An exciton in an anisotropic sheet

The reduced masses along x and y are 1 and 20. In effective atomic units H = ½p_x² + 0.025p_y² − 1/r. Enclose E, the third level with odd parity under x → −x and odd parity under y → −y, in the 2D continuum.

Bounds are rounded outwards (lower ones down, upper ones up). Gaps and percentages come from the printed numbers.

Lowering every inverse mass to 0.05 leaves a Coulomb level with n = 9/2, so E ≥ −1/(2·0.05·4.5²) ≥ −0.4939.

To prove E ≥ ε, show that H − ε has at most two negative eigenvalues. For a share t of the kinetic energy, write H − ε = [t(p² + λ²)/2 − 1/r] + W. The bracket is diagonal in the Sturmians, which are Coulomb functions with the common exponent λ and ⟨1/r⟩ = 1. Its entries are tλn − 1, with n = radial nodes + |m| + ½, so only the first few are negative. W is a sum of squares ‖Xψ‖². Projecting each Xψ on a few Sturmians can only lower it, and leaves a finite matrix (Bazley–Fox).

Take t = 0.05, λ = 2.7 and ε = −0.1823, so that W = 0.475p_x² + 0.00005. Drop the last term, which is positive. Let c₁ to c₉ be ψ's coefficients on (n, abs(m)) = (5/2, 2), (7/2, 2), (9/2, 2), (9/2, 4), (11/2, 2), (11/2, 4), (13/2, 2), (13/2, 4), (13/2, 6). The bracket is nonnegative on all others, and on these it gives
  −0.6625c₁² − 0.5275c₂² − 0.3925c₃² − 0.3925c₄² − 0.2575c₅² − 0.2575c₆² − 0.1225c₇² − 0.1225c₈² − 0.1225c₉².
Projected on n ≤ 11/2, the term in p_x² adds
  1.594(c₁ + 0.4311c₂ − 0.04174c₃ − 0.6627c₄ − 0.07794c₅ − 0.2700c₆ − 0.04008c₇ − 0.1098c₈)²
  + 1.855(c₂ + (20√3/69)c₃ + (5√21/483)c₄ − (11√7/161)c₅ − 0.6262c₆ − (4√14/161)c₇ − 0.2546c₈)²
  + 1.952(c₃ + (√7/28)c₄ + (3√21/35)c₅ + (3√7/140)c₆ − (√42/35)c₇ − (3√35/35)c₈)²
  + 2.033(c₄ + (11/93)c₆ − (4√5/93)c₈ − (4√330/93)c₉)²
  + 1.539(c₅ + (√3/12)c₆ + (√2/2)c₇ + (√15/12)c₈)²
  + 0.8533(c₆ + (√5/5)c₈ + 0.2202c₉)²
  + 0.6413(c₇)²
  + 0.6413(c₈)²
  + 0.6413(c₉)².
The sum has the diagonal 0.932, 1.62, 2.03, 2.36, 1.65, 1.51, 1.37, 1.51, 1.80. Eliminating c₉ down to c₁ gives the pivots 1.80, 1.48, 1.14, 1.16, 0.757, 0.765, 0.283, −0.433, −0.237. With only two negative pivots, E ≥ −0.1823.

Now every square is projected on n ≤ N + 1 and abs(m) ≤ max abs(m) + 1. The upper bound is Rayleigh–Ritz's on n ≤ N, with its own λ, and both are checked in interval arithmetic.
N | max abs(m) | functions | λ | t | lower | upper | gap/binding | seconds, given λ
9/2 | 4 | 4 | 2.7 | 0.05 | −0.183 | −0.048 | 1.3 | 0.02
13/2 | 6 | 9 | 2.7 | 0.039 | −0.143 | −0.069 | 0.69 | 0.02
17/2 | 8 | 16 | 2 | 0.049 | −0.127 | −0.084 | 0.40 | 0.02
23/2 | 11 | 30 | 2 | 0.049 | −0.1143 | −0.1002 | 0.13 | 0.02
31/2 | 12 | 54 | 2 | 0.049 | −0.1100 | −0.1041 | 0.055 | 0.02
43/2 | 14 | 98 | 2 | 0.049 | −0.1084 | −0.1059 | 0.023 | 0.03
59/2 | 17 | 168 | 2 | 0.049 | −0.10770 | −0.10666 | 0.0097 | 0.05
83/2 | 21 | 310 | 2 | 0.049 | −0.107327 | −0.10714 | 0.0017 | 0.1
115/2 | 26 | 572 | 2 | 0.049 | −0.107257 | −0.107244 | 1.2e-4 | 0.4
The binding energy obeys 0.107244 ≤ −E ≤ 0.107257, and relative gaps use its lower end. The earlier lower bounds fall short of the best upper one by 361% (heaviest mass) and 70% (the worked projection).

At N = 83/2 and ε = −0.107327, W = 0.4755p_x² + 0.0005p_y² + 0.009327. Without the term in p_x², the bound is −0.50; without p_y², the bound is −0.10823.

Keeping only the lowest angular momenta, at N = 83/2 and the same λ, with t searched afresh:
max abs(m) | its weight in ψ at N = 115/2 (uncertified) | lower | upper
2 | 0.4751 | none found | −0.047
4 | 0.2338 | none found | −0.069
6 | 0.1542 | −0.129 | −0.085
8 | 0.0787 | −0.119 | −0.095
10 | 0.0345 | −0.1129 | −0.1013

The best Ritz function's moments (uncertified) are ⟨1/r⟩ ≈ 0.214, ⟨x²⟩ ≈ 27.2, ⟨y²⟩ ≈ 14.7, ⟨p_x²⟩ ≈ 0.127 and ⟨p_y²⟩ ≈ 1.75.

Other levels, bounded the same way:
sector | level | lower | upper | level − E ≥ | ≤
even in x, even in y | 1 | −7.2339 | −7.2244 | −7.1267 | −7.1171
even in x, odd in y | 1 | −1.56671 | −1.56668 | −1.45947 | −1.45942
odd in x, even in y | 1 | −0.37078 | −0.37077 | −0.26354 | −0.26351
odd in x, odd in y | 1 | −0.23917 | −0.23916 | −0.13193 | −0.13190

Varying the mass along y:
mass along y | binding at least | at most
6 | 0.06247 | 0.06249
14 | 0.09229 | 0.09231
20 | 0.10724 | 0.10726
28 | 0.12245 | 0.12263